A wire network of eight cells at flux 1/5 per square

1 2 3 4 ·
5 6 7 7 8

Equal digits mark the unit squares of one cell, and thin wires follow the cells' outlines. With f = 1/5 flux quanta per square, bound the lowest eigenvalue λ of (−i d/ds − a)², where a is the vector potential along a wire and junctions are Kirchhoff. In a superconductor, λ sets the Little–Parks shift of Tc.

Bounds are rounded outwards (lower ones down, upper ones up). Percentages come from the printed bounds.

From the picture's lower left corner, the junctions are at A(1, 2), B(2, 2), C(3, 2), D(0, 1), E(1, 1), F(2, 1), G(3, 1), H(4, 1), I(1, 0), J(2, 0), K(4, 0). A ring of length P whose flux is δ from an integer costs at least (2πδ/P)². Share out each wire's kinetic energy among rings:

cells enclosed | wires | P | flux | level | share | share×level ≥
4 | CG CH GH | 4 | 1/5 | π²/100 | 3/10 | 0.0296
7 | FG FJ GH HK JK | 6 | 2/5 | 4π²/225 | 1/10 | 0.0175
8 | HK HK′ | 4 | 1/5 | π²/100 | 1/2 | 0.0493
1, 2 | AB AD BF DE EF | 6 | 2/5 | 4π²/225 | 1/5 | 0.0350
1, 5 | AD AE DI EI | 6 | 2/5 | 4π²/225 | 3/10 | 0.0526
2, 3 | AB AE BC CG EF FG | 6 | 2/5 | 4π²/225 | 1/5 | 0.0350
2, 6 | AB AE BF EI FJ IJ | 6 | 2/5 | 4π²/225 | 1/10 | 0.0175
3, 4 | BC BF CH FG GH | 6 | 2/5 | 4π²/225 | 1/5 | 0.0350
3, 7 | BC BF CG FJ GH HK JK | 8 | 3/5 | π²/100 | 1/10 | 0.0098
4, 7 | CG CH FG FJ HK JK | 8 | 3/5 | π²/100 | 1/10 | 0.0098
5, 6 | DE DI EF FJ IJ | 6 | 2/5 | 4π²/225 | 3/10 | 0.0526
7, 8 | FG FJ GH HK′ JK | 8 | 3/5 | π²/100 | 3/10 | 0.0296
1, 2, 3, 4, 6, 7 | AB AD BC CH DE EI HK IJ JK | 12 | 7/5 | π²/225 | 1/5 | 0.0087
2, 3, 4, 6, 7, 8 | AB AE BC CH EI HK′ IJ JK | 12 | 7/5 | π²/225 | 1/5 | 0.0087

No wire's shares may exceed 1 in all, and each wire collects share×level from every ring through it. The phase θ is for later.

wire | cells beside it | ℓ | θ = 2πf∫x dy | share used | cost per probability
AB | 2 | 1 | 0 | 9/10 | 0.0350 + 0.0350 + 0.0175 + 0.0087 + 0.0087 = 0.1049
AD | 1 | 2 | 0 | 7/10 | 0.0350 + 0.0526 + 0.0087 = 0.0963
AE | 1, 2 | 1 | −2π/5 | 4/5 | 0.0526 + 0.0350 + 0.0175 + 0.0087 = 0.1138
BC | 3 | 1 | 0 | 9/10 | 0.0350 + 0.0350 + 0.0098 + 0.0087 + 0.0087 = 0.0972
BF | 2, 3 | 1 | −4π/5 | 3/5 | 0.0350 + 0.0175 + 0.0350 + 0.0098 = 0.0973
CG | 3, 4 | 1 | −6π/5 | 7/10 | 0.0296 + 0.0350 + 0.0098 + 0.0098 = 0.0842
CH | 4 | 2 | −8π/5 | 1 | 0.0296 + 0.0350 + 0.0098 + 0.0087 + 0.0087 = 0.0918
DE | 1, 5 | 1 | 0 | 7/10 | 0.0350 + 0.0526 + 0.0087 = 0.0963
DI | 5 | 2 | 0 | 3/5 | 0.0526 + 0.0526 = 0.1052
EF | 2, 6 | 1 | 0 | 7/10 | 0.0350 + 0.0350 + 0.0526 = 0.1226
EI | 5, 6 | 1 | −2π/5 | 4/5 | 0.0526 + 0.0175 + 0.0087 + 0.0087 = 0.0875
FG | 3, 7 | 1 | 0 | 9/10 | 0.0175 + 0.0350 + 0.0350 + 0.0098 + 0.0296 = 0.1269
FJ | 6, 7 | 1 | −4π/5 | 1 | 0.0175 + 0.0175 + 0.0098 + 0.0098 + 0.0526 + 0.0296 = 0.1368
GH | 4, 7 | 1 | 0 | 1 | 0.0296 + 0.0175 + 0.0350 + 0.0098 + 0.0296 = 0.1215
HK | 7, 8 | 1 | −8π/5 | 1 | 0.0175 + 0.0493 + 0.0098 + 0.0098 + 0.0087 = 0.0951
HK′ | 8 | 3 | −2π | 1 | 0.0493 + 0.0296 + 0.0087 = 0.0876
IJ | 6 | 1 | 0 | 4/5 | 0.0175 + 0.0526 + 0.0087 + 0.0087 = 0.0875
JK | 7 | 2 | 0 | 1 | 0.0175 + 0.0098 + 0.0098 + 0.0296 + 0.0087 + 0.0087 = 0.0841

The cheapest wire bounds the whole, so λ ≥ 0.0841, set by JK. From above, London's trial state has constant modulus. If its phase winds (0, 0, 0, 0, 0, 0, 1, 0) times around the cells, its loop currents 2πj obey Kirchhoff's equations, with lengths as resistances and winding − flux as the source:

4j₁ − j₂ − j₅ = −1/5
−j₁ + 4j₂ − j₃ − j₆ = −1/5
−j₂ + 4j₃ − j₄ − j₇ = −1/5
−j₃ + 4j₄ − j₇ = −1/5
−j₁ + 4j₅ − j₆ = −1/5
−j₂ − j₅ + 4j₆ − j₇ = −1/5
−j₃ − j₄ − j₆ + 6j₇ − j₈ = 1 − 2/5
−j₇ + 4j₈ = −1/5

Thus j ≈ (−0.1043, −0.1185, −0.0794, −0.0557, −0.0986, −0.0902, 0.0565, −0.0359), and Σj×(right side) ≈ 0.1504. Times 4π², over the total length 24, this gives λ ≤ 0.2474. The windings (1, 0, 0, 0, 0, 0, 1, 0) give the next-lowest value, 0.3894.

Solving on each wire gives an exact count. The levels below k² number Σ⌊kℓ/π⌋ plus the negative pivots of the Hermitian matrix with diagonal Σ cot kℓ and off-diagonals −Σexp(iθ)/sin kℓ.

Here every kℓ is below π, so only the pivots count.

k | pivots, A to K | count
0.451 | 4.92, 5.12, 3.89, 3.23, 4.77, 5.68, 3.75, 2.96, 2.76, 2.08, 0.00041 | 0
0.4511 | 4.92, 5.12, 3.89, 3.23, 4.77, 5.67, 3.75, 2.96, 2.76, 2.08, −0.0015 | 1

The count gives 0.203401 ≤ λ ≤ 0.203492. The rings reach 41% of that upper bound, and London's exceeds it by 22%.

The three methods at this and other fields:

flux f | rings' bound, best shares | λ | London's bound | windings
1/16 | 0.0217 | 0.0396 to 0.0397 | 0.0403 | (0, 0, 0, 0, 0, 0, 0, 0)
1/8 | 0.0751 | 0.145 to 0.146 | 0.161 | (0, 0, 0, 0, 0, 0, 0, 0)
3/16 | 0.0929 | 0.193 to 0.194 | 0.230 | (0, 0, 0, 0, 0, 0, 1, 0)
1/5 | 0.0890 | 0.203401 to 0.203492 | 0.248 | (0, 0, 0, 0, 0, 0, 1, 0)
1/4 | 0.123 | 0.236 to 0.237 | 0.351 | (0, 0, 0, 0, 0, 0, 1, 0)
3/8 | 0.129 | 0.344 to 0.345 | 0.494 | (0, 1, 0, 0, 1, 0, 1, 0)
1/2 | 0.154 | 0.366 to 0.367 | 0.522 | (0, 1, 0, 1, 1, 0, 1, 1)